Ising model on the triangles-in-kagome lattice, with J₁, J₁′, J₂, J₂′, J₃ and J₃′

The infinite triangles-in-kagome lattice has sites (2,0), (0,2), (2,2) of type A and (−1,−1), (2,−1), (1,1), (2,1), (−1,2), (1,2) of type B, repeated with periods (4,0) and (0,4), with metric R² = x² + xy + y². Each site has a spin σ = ±1, and H = Σ J σᵢσⱼ, counting each pair once, with couplings labelled by symmetry class.

class | R² | example | pairs per site
1 | 1 | (2,0) to (1,1), A–B | 4/3
1′ | 1 | (1,1) to (2,1), B–B | 2/3
2 | 3 | (2,0) to (1,2), A–B | 2/3
2′ | 3 | (2,−1) to (1,1), B–B | 2/3
3 | 4 | (2,0) to (0,2), A–A | 2/3
3′ | 4 | (3,−1) to (1,1), B–B | 2/3

Bound the ground-state energy per site, E₀, for (J₁, J₁′, J₂, J₂′, J₃, J₃′) = (−10, 7, −2, 3, 2, 1), (4, 2, 1, 1, 1, 2), (3, 1, 1, 2, 1, 2) and (−5, 2, 3, 5, −1, 3).

With spatial averages C = ⟨σᵢσⱼ⟩, the energy per site is E = (4/3)J₁C₁ + (2/3)J₁′C₁′ + (2/3)J₂C₂ + (2/3)J₂′C₂′ + (2/3)J₃C₃ + (2/3)J₃′C₃′. An inequality that holds in every state of a small cluster can be averaged over all the cluster's symmetry images. That makes it a linear constraint on these moments in any configuration, periodic or not. Below, a, b, c, … are the values on a cluster's sites, in order, and brackets give the classes of their pairs. Each step adds a constraint that the last optimum violates, and minimizes E again. The steps were picked from a wider search, with the final certificate known.

For (−10, 7, −2, 3, 2, 1), E = −(40/3)C₁ + (14/3)C₁′ − (4/3)C₂ + 2C₂′ + (4/3)C₃ + (2/3)C₃′. Term by term, E ≥ −70/3 at the moments (C₁, C₁′, C₂, C₂′, C₃, C₃′) = (1, −1, 1, −1, −1, −1).
On the equilateral triangle a (2,0), b (1,1), c (2,1) [ab, ac in class 1; bc in 1′], ⟨(b+c−a)²⟩ = 3 − 4C₁ + 2C₁′ ≥ 1, as the sum is odd, so L₁ = 1 − 2C₁ + C₁′ ≥ 0. It was −2 at the last optimum; now linear programming gives E ≥ −14 at (1, 1, 1, −1, −1, −1).
On the triangle a (2,−1), b (2,0), c (1,1) [ab, bc in 1; ac in 2′], (a−b+c)² ≥ 1 gives L₂ = 1 − 2C₁ + C₂′ ≥ 0. It was −2; now E ≥ −10 at (1, 1, 1, 1, −1, −1).
On (2,0), (2,1), (0,2) [ab in 1; bc in 2; ac in 3], (a−b+c)² ≥ 1 gives L₃ = 1 − C₁ − C₂ + C₃ ≥ 0. It was −2; now E ≥ −26/3 at (0, −1, 1, −1, 0, −1).
On (1,1), (2,1), (1,2) [all pairs in class 1′], (a+b+c)² ≥ 1 gives L₄ = 1 + 3C₁′ ≥ 0. It was −2; now E ≥ −74/9 at (1/3, −1/3, 1, −1/3, 1/3, −1).
On (3,−1), (2,0), (1,1) [ab, bc in 1; ac in 3′], (a−b+c)² ≥ 1 gives L₅ = 1 − 2C₁ + C₃′ ≥ 0. It was −2/3; now E ≥ −70/9 at (1/3, −1/3, 1, −1/3, 1/3, −1/3).
On a (2,−1), b (3,−1), c (2,0), d (1,1), e (2,1) [ac, bc, cd, ce in 1; ab, de in 1′; ad, be in 2′; ae, bd in 3′], ⟨(a+b−c+d+e)²⟩ = 5 − 8C₁ + 4C₁′ + 4C₂′ + 4C₃′ ≥ 1, so L₆ = 1 − 2C₁ + C₁′ + C₂′ + C₃′ ≥ 0. It was −2/3; now E ≥ −22/3 at (1/2, 0, 1, 0, 1/2, 0).
On a (2,0), b (1,1), c (2,1), d (0,2), e (1,2) [ab, ac, bd, de in 1; bc, be, ce in 1′; ae, cd in 2; ad in 3], ⟨(b+c+e−a−d)²⟩ = 5 − 8C₁ + 6C₁′ − 4C₂ + 2C₃ ≥ 1, so L₇ = 2 − 4C₁ + 3C₁′ − 2C₂ + C₃ ≥ 0. It was −3/2, but (1/2, 0, −1/2, 0, −1, 0) still reaches −22/3.
On (2,0), (1,1), (0,2) [ab, bc in 1; ac in 3], (a−b+c)² ≥ 1 gives L₈ = 1 − 2C₁ + C₃ ≥ 0. It was −1; now E ≥ −20/3 at (1/2, 0, 0, 0, 0, 0).
The certificate is E + 20/3 = (7/3)L₁ + (5/3)L₂ + (1/3)L₅ + (1/3)L₆ + (2/3)L₇ + (2/3)L₈, in which no term is negative. From above, a search of periodic cells suggests σ = −1 only at (0,−2), (1,−2), (2,−2), (3,−2), (4,−2), (5,−2), (−1,−1), (2,−1), (3,−1), (2,0), (1,1), (−2,2), (−1,2), (0,2), (1,2), (5,2), (−2,3), (1,5), with periods (8,0), (0,8) (36-site cell). Per cell 12 of 48, 12 of 24, 12 of 24, 12 of 24, 12 of 24 and 12 of 24 pairs are antiparallel, which matches the optimum, so E₀ = −20/3.
Relative to the ordering energy (a uniformly random configuration’s energy minus this one’s), 20/3, the gap went 250%, 110%, 50%, 30%, 23%, 17%, 10%, 10%, 0, and dropping one constraint reopens it to 43% (L₁), 50% (L₂), 10% (L₅), 3.3% (L₆), 10% (L₇) or 10% (L₈). For general couplings the multipliers are (J₁′ + 2J₂ − J₁ − J₂′ − J₃ − J₃′)/3 on L₁, (J₂′ − J₁ − J₁′ − J₂ − J₃ − J₃′)/3 on L₂, (J₃′ − J₁ − J₁′ − J₂ − J₂′ − J₃)/3 on L₅, (J₁ + J₁′ + J₂ + J₂′ + J₃ + J₃′)/3 on L₆, −J₂/3 on L₇ and (J₂ + 2J₃)/3 on L₈. Varying J₃′ alone, the proof holds for 0 ≤ J₃′ ≤ 6. Below 0 the structure is beaten by σ = +1 everywhere, with moments (1, 1, 1, 1, 1, 1).

For (4, 2, 1, 1, 1, 2), E = (16/3)C₁ + (4/3)C₁′ + (2/3)C₂ + (2/3)C₂′ + (2/3)C₃ + (4/3)C₃′. With L₁ to L₈, E ≥ −82/9 at (−1, −1/3, −1, −1, −1, −1).
On the sites of L₅, (a+b+c)² ≥ 1 gives L₉ = 1 + 2C₁ + C₃′ ≥ 0. It was −2; now E ≥ −58/9 at (−1, −1/3, −1, −1, −1, 1).
On the sites of L₈, (a+b+c)² ≥ 1 gives L₁₀ = 1 + 2C₁ + C₃ ≥ 0. It was −2; now E ≥ −46/9 at (−1, −1/3, −1, −1, 1, 1).
On the sites of L₂, (a+b+c)² ≥ 1 gives L₁₁ = 1 + 2C₁ + C₂′ ≥ 0. It was −2; now E ≥ −34/9 at (−1, −1/3, −1, 1, 1, 1).
On (2,0), (1,1), (1,2) [ab in 1; bc in 1′; ac in 2], (a+b+c)² ≥ 1 gives L₁₂ = 1 + C₁ + C₁′ + C₂ ≥ 0. It was −4/3; now E ≥ −92/27 at (−2/9, −1/3, −4/9, −5/9, −5/9, −5/9).
On the sites of L₃, (a+b+c)² ≥ 1 gives L₁₃ = 1 + C₁ + C₂ + C₃ ≥ 0. It was −2/9; now E ≥ −10/3 at (−1/3, −1/3, −1/3, −1/3, −1/3, −1/3).
On the sites of L₆, ⟨(a+b+c+d+e)²⟩ = 5 + 8C₁ + 4C₁′ + 4C₂′ + 4C₃′ ≥ 1, so L₁₄ = 1 + 2C₁ + C₁′ + C₂′ + C₃′ ≥ 0. It was −2/3; now E ≥ −28/9 at (−2/3, −1/3, 0, 1/3, 1/3, 1/3).
On the sites of L₇, ⟨(a+b+c+d+e)²⟩ = 5 + 8C₁ + 6C₁′ + 4C₂ + 2C₃ ≥ 1, so L₁₅ = 2 + 4C₁ + 3C₁′ + 2C₂ + C₃ ≥ 0. It was −4/3; now E ≥ −8/3 at (−2/3, −1/3, 2/3, 1/3, 1/3, 1/3).
The certificate is E + 8/3 = L₉ + (1/3)L₁₀ + (1/3)L₁₁ + (1/3)L₁₄ + (1/3)L₁₅. Take σ = −1 only at (0,−2), (1,−2), (3,−2), (5,−2), (−2,−1), (3,−1), (−2,0), (2,0), (−2,2), (0,2), (1,2), (3,2), (5,2), (2,3), (3,3), (−2,4), (−2,5), (2,5), with periods (8,0), (0,8) (36-site cell). Per cell 36 of 48, 12 of 24, 12 of 24, 12 of 24, 12 of 24 and 12 of 24 pairs are antiparallel, and the moments are (−1/2, 0, 0, 0, 0, 0), so E₀ = −8/3.
Relative to the ordering energy, 8/3, the gap went 242%, 142%, 92%, 42%, 28%, 25%, 17%, 0, and dropping one constraint reopens it to 75% (L₉), 13% (L₁₀), 25% (L₁₁), 11% (L₁₄) or 17% (L₁₅). The simpler choice of σ = −1 only at (3,−2), (2,−1), (3,−1), (0,2), (1,2), (2,2), (2,4), (1,5), (2,5), with periods (4,0), (−4,8) (18-site cell) has moments (−1/3, 1/3, −1, −1/3, 1/3, −1/3), so the certificate's nonzero term is L₁₀ = 2/3, and it lies (1/3)·(2/3) = 2/9 above the lower bound.

For (3, 1, 1, 2, 1, 2), E = 4C₁ + (2/3)C₁′ + (2/3)C₂ + (4/3)C₂′ + (2/3)C₃ + (4/3)C₃′. With L₁ to L₁₅, E ≥ −8/3 at (0, 1, −1, −1, 0, −1).
On the sites of L₁₂, (a−b+c)² ≥ 1 gives L₁₆ = 1 − C₁ − C₁′ + C₂ ≥ 0. It was −1, but (0, 1, 0, −1, −1, −1) still reaches −8/3.
On (2,0), (0,2), (2,2) [all pairs in class 3], (a+b+c)² ≥ 1 gives L₁₇ = 1 + 3C₃ ≥ 0. It was −2; now E ≥ −23/9 at (−1/6, 2/3, −1/2, −2/3, −1/3, −2/3).
The certificate is E + 23/9 = (1/2)L₉ + (1/2)L₁₁ + (1/2)L₁₃ + (5/6)L₁₄ + (1/6)L₁₆ + (1/18)L₁₇. Take σ = −1 only at (0,−6), (1,−6), (2,−4), (1,−3), (2,−3), (1,−2), (2,−1), (3,−1), (2,0), (0,2), (3,2), (2,3), (3,3), (0,6), (1,6), (2,6), (1,9), (2,9), with periods (4,0), (−8,16) (36-site cell). Per cell 28 of 48, 4 of 24, 18 of 24, 20 of 24, 16 of 24 and 20 of 24 pairs are antiparallel, which matches the optimum, so E₀ = −23/9.
Relative to the ordering energy, 23/9, the gap went 4.3%, 4.3%, 0, and dropping one constraint reopens it to 30% (L₉), 30% (L₁₁), 9.8% (L₁₃), 17% (L₁₄), 4.3% (L₁₆) or 4.3% (L₁₇). As C₃′ = −2/3 + (1/2)L₉ − (1/2)L₁₁ − (1/2)L₁₃ + (1/2)L₁₄ + (1/2)L₁₆ + (1/6)L₁₇, any configuration within ε of E₀ has −2/3 − ε ≤ C₃′ ≤ −2/3 + 3ε.

For (−5, 2, 3, 5, −1, 3), E = −(20/3)C₁ + (4/3)C₁′ + 2C₂ + (10/3)C₂′ − (2/3)C₃ + 2C₃′. With L₁ to L₁₇, E ≥ −6 at (0, 0, −1, −1, 1, 0).
On the sites of L₃, (b+c−a)² ≥ 1 gives L₁₈ = 1 − C₁ + C₂ − C₃ ≥ 0. It was −1; now E ≥ −16/3 at (0, 0, −1, −1, 0, 0).
On a (2,0), b (3,−2), c (2,−3), d (0,−2), e (−2,−1), f (−3,1), g (−2,2), k (−1,3), l (1,2) [ab, cd, de, fg, gk, la in 2; bc, ef, kl in 2′], one of a ≠ b, b ≠ c, c ≠ d, d ≠ e, e ≠ f, f ≠ g, g ≠ k, k ≠ l, l ≠ a must fail. Their failure rates obey 6(1 + C₂)/2 + 3(1 + C₂′)/2 ≥ 1, or L₁₉ = 7 + 6C₂ + 3C₂′ ≥ 0. It was −2; now E ≥ −46/9 at (0, 1/3, −2/3, −1, 1/3, −1/3).
The certificate is E + 46/9 = (2/3)L₂ + 2L₆ + (2/3)L₁₆ + (2/3)L₁₈ + (1/9)L₁₉ + (1/3)(1 + C₂′). Take σ = −1 only at (1,−7), (2,−7), (5,−7), (1,−6), (5,−6), (−2,−5), (7,−5), (−2,−4), (6,−4), (−2,−3), (1,−3), (2,−3), (5,−3), (−2,−2), (1,−2), (4,−2), (7,−2), (−2,−1), (3,−1), (6,−1), (7,−1), (−2,0), (2,0), (−2,1), (1,1), (−2,2), (−1,2), (0,2), (3,2), (7,2), (−2,3), (−1,3), (2,3), (3,3), (6,3), (7,3), (−4,6), (−3,6), (−2,6), (−1,6), (0,6), (1,6), (2,6), (3,6), (4,6), (5,6), (6,6), (7,6), (−2,9), (1,9), (2,9), (0,10), (1,10), (2,10), with periods (12,0), (−8,16) (108-site cell). Per cell 68 of 144, 28 of 72, 62 of 72, 68 of 72, 32 of 72 and 44 of 72 pairs are antiparallel, and the moments are (1/18, 2/9, −13/18, −8/9, 1/9, −2/9), so −46/9 ≤ E₀ ≤ −5. The gap, (2/3)·(1/9) + (1/3)·(1/9) = 1/9, comes from L₁₈ = 1/9 and 1 + C₂′ = 1/9. The search did not close it.
Relative to the ordering energy, 5, the gap went 20%, 6.7%, 2.2%, and dropping one constraint widens it to 14% (L₂), 32% (L₆), 11% (L₁₆), 16% (L₁₈) or 6.7% (L₁₉). The simpler choice of σ = −1 only at (−2,−4), (2,−3), (5,−3), (−4,−2), (−2,−2), (−1,−2), (1,−2), (2,−2), (4,−2), (5,−2), (7,−2), (−2,−1), (7,−1), (2,0), (−2,1), (1,1), (2,1), (5,1), (−3,2), (−2,2), (0,2), (1,2), (2,2), (4,2), (5,2), (7,2), (−2,4), (2,4), (−3,5), (−2,5), (1,5), (2,5), (5,5), (6,5), (5,6), (−2,7), (−1,7), (2,7), (7,7), with periods (12,0), (0,12) (81-site cell) has moments (0, 1/9, −2/3, −1, 1/3, −1/9), so the certificate's nonzero term is L₁₆ = 2/9, and it lies (2/3)·(2/9) = 4/27 above the lower bound.

The searches whose results were kept took 0.2 s, with candidate clusters and inequalities already listed.